The one-dimensional soft-Coulomb model of [H–Li–H]³⁺

Two electrons on a continuous line repel by w(r) = 1/√(r² + 2.25), in atomic units. Fixed nuclei of charges 1, 3 and 1 at x = −3.25, −0.75 and 3.25 attract each with v(x) = −1/√((x + 3.25)² + 2.25) − 3/√((x + 0.75)² + 2.25) − 1/√((x − 3.25)² + 2.25). E is the lowest singlet, and E′ the second singlet. Nuclear repulsion is not included.

Bounds, including those on v, orbital energies and Onsager's cost, are rounded outwards (lower ones down, upper ones up). Tabulated gaps and the percentage recovered come from the printed numbers.

Cutting the line at ±10 with Neumann conditions can only lower E, and v ≥ −0.540 outside. With one or two electrons out there, their repulsion dropped and the rest bounded as below, the energy is at least −2.232 − 0.540 = −2.772 or −2 × 0.540 = −1.080. So a lower bound for |x| < 10 holds on the whole line, up to −2.772.

At the nuclei, v(−3.25) = −2/3 − 3/√8.5 − 1/√44.5 = −1.846, v(−0.75) = −1/√8.5 − 2 − 1/√18.25 = −2.577 and v(3.25) = −1/√44.5 − 3/√18.25 − 2/3 = −1.519. Inside the cuts, orbitals 1 to 5 have energies of at least −2.232, −1.711, −1.409, −1.154, −0.907. Dropping w gives E ≥ −2 × 2.232 = −4.464.

Onsager: w is positive definite, so the two electrons with countercharges 0.4, 1.4 and 0.2 at −3.25, −0.75 and 3.25 have energy ≥ 0, self-terms included. In place of their repulsion, v becomes −0.6/√((x + 3.25)² + 2.25) − 1.6/√((x + 0.75)² + 2.25) − 0.8/√((x − 3.25)² + 2.25), at a cost of ½(2 + 0.4² + 1.4² + 0.2²)w(0) + 0.56w(2.5) + 0.28w(4) + 0.08w(6.5) ≤ 1.657. The new levels inside the cuts give E ≥ −2 × 1.231 − 1.657 = −4.119, recovering 65% of w's effect (about 0.529).

A preliminary trial state gives E ≤ −3.93. Bazley's inequality w ≥ P[P(w + c)⁻¹P]⁻¹P − c holds for any projection P and shift c > 0. If P keeps the orbital products with energy under the cutoff −3.93 + c, all others stay at or above −3.93, and a finite matrix gives the bound. For the orbitals (1,1) alone, ⟨w⟩ ≈ 0.541 would become 1/1.387 − 0.2 ≈ 0.521 at c = 0.2. The cutoff −3.73 keeps (1,1) and (1,2), where 1/(w + 0.2) ≈ [[1.387, 0.004], [0.004, 1.489]]. From unrounded entries and orbital energies, H becomes [[−3.9419, −0.0021], [−0.0021, −3.4708]], which gives −3.942. The best trial state's main configurations in the first eight orbitals have these uncertified weights.
orbitals | energy | in that matrix's lowest state | in the best trial state
(1,1) | −2 × 2.232 = −4.464 | 1.0000 | 0.9828
(1,3) | −2.232 − 1.409 = −3.641 | left out | 0.0103
(2,2) | −2 × 1.711 = −3.422 | left out | 0.0053
(1,4) | −2.232 − 1.154 = −3.386 | left out | 0.0006
(2,4) | −1.711 − 1.154 = −2.865 | left out | 0.0003
(1,5) | −2.232 − 0.907 = −3.139 | left out | 0.0002
all others | – | under 0.0005 | 0.0005

Rayleigh–Ritz with walls at ±10 gives upper bounds, and gaps are relative to w's effect, 0.529.
c | cutoff | Neumann states | lower | upper | gap | time
0.2 | −3.73 | 2 | −3.942 | −3.921 | 4.0% | 20 ms
0.7 | −3.23 | 5 | −3.9362 | −3.9339 | 0.43% | 20 ms
1.5 | −2.43 | 16 | −3.93552 | −3.93501 | 0.096% | 20 ms
3 | −0.93 | 59 | −3.935401 | −3.935345 | 0.011% | 30 ms
10 | 6.07 | 297 | −3.9353889 | −3.9353879 | 0.00019% | 0.098 s
Neumann cuts at ±4 give −3.957 inside and −3.808 outside, and walls there give −3.917. Neumann cuts at ±6 give −3.936 inside and −3.208 outside, and walls there give −3.935. Altogether −3.9353889 ≤ E ≤ −3.9353879. Even without w, the enclosures of the orbital energies would leave a gap of 5.6×10⁻⁷.

The same method encloses the other state.
state | bound without w (inside the cuts) | main orbitals and weight | lower | upper | minus E
second singlet | −3.943 | (1,2), 91% | −3.474888 | −3.474871 | [0.4604999, 0.4605179]

Moving the three nuclei gives:
spacings | nuclear repulsion | that plus E | E′ − E
1.5, 3 | 3w(1.5) + 3w(3) + w(4.5) = 2.5195 | [−1.77289, −1.77288] | [0.52453, 0.52455]
2, 3.5 | 3w(2) + 3w(3.5) + w(5.5) = 2.1633 | [−1.94083, −1.94082] | [0.48705, 0.48707]
2.5, 4 | 3w(2.5) + 3w(4) + w(6.5) = 1.88114473 | [−2.0542442, −2.0542431] | [0.4604999, 0.4605179]
3, 4.5 | 3w(3) + 3w(4.5) + w(7.5) = 1.6576 | [−2.13220, −2.13219] | [0.44148, 0.44150]
4, 5.5 | 3w(4) + 3w(5.5) + w(9.5) = 1.3325 | [−2.23379, −2.23378] | [0.42179, 0.42182]
The total falls at each step outwards.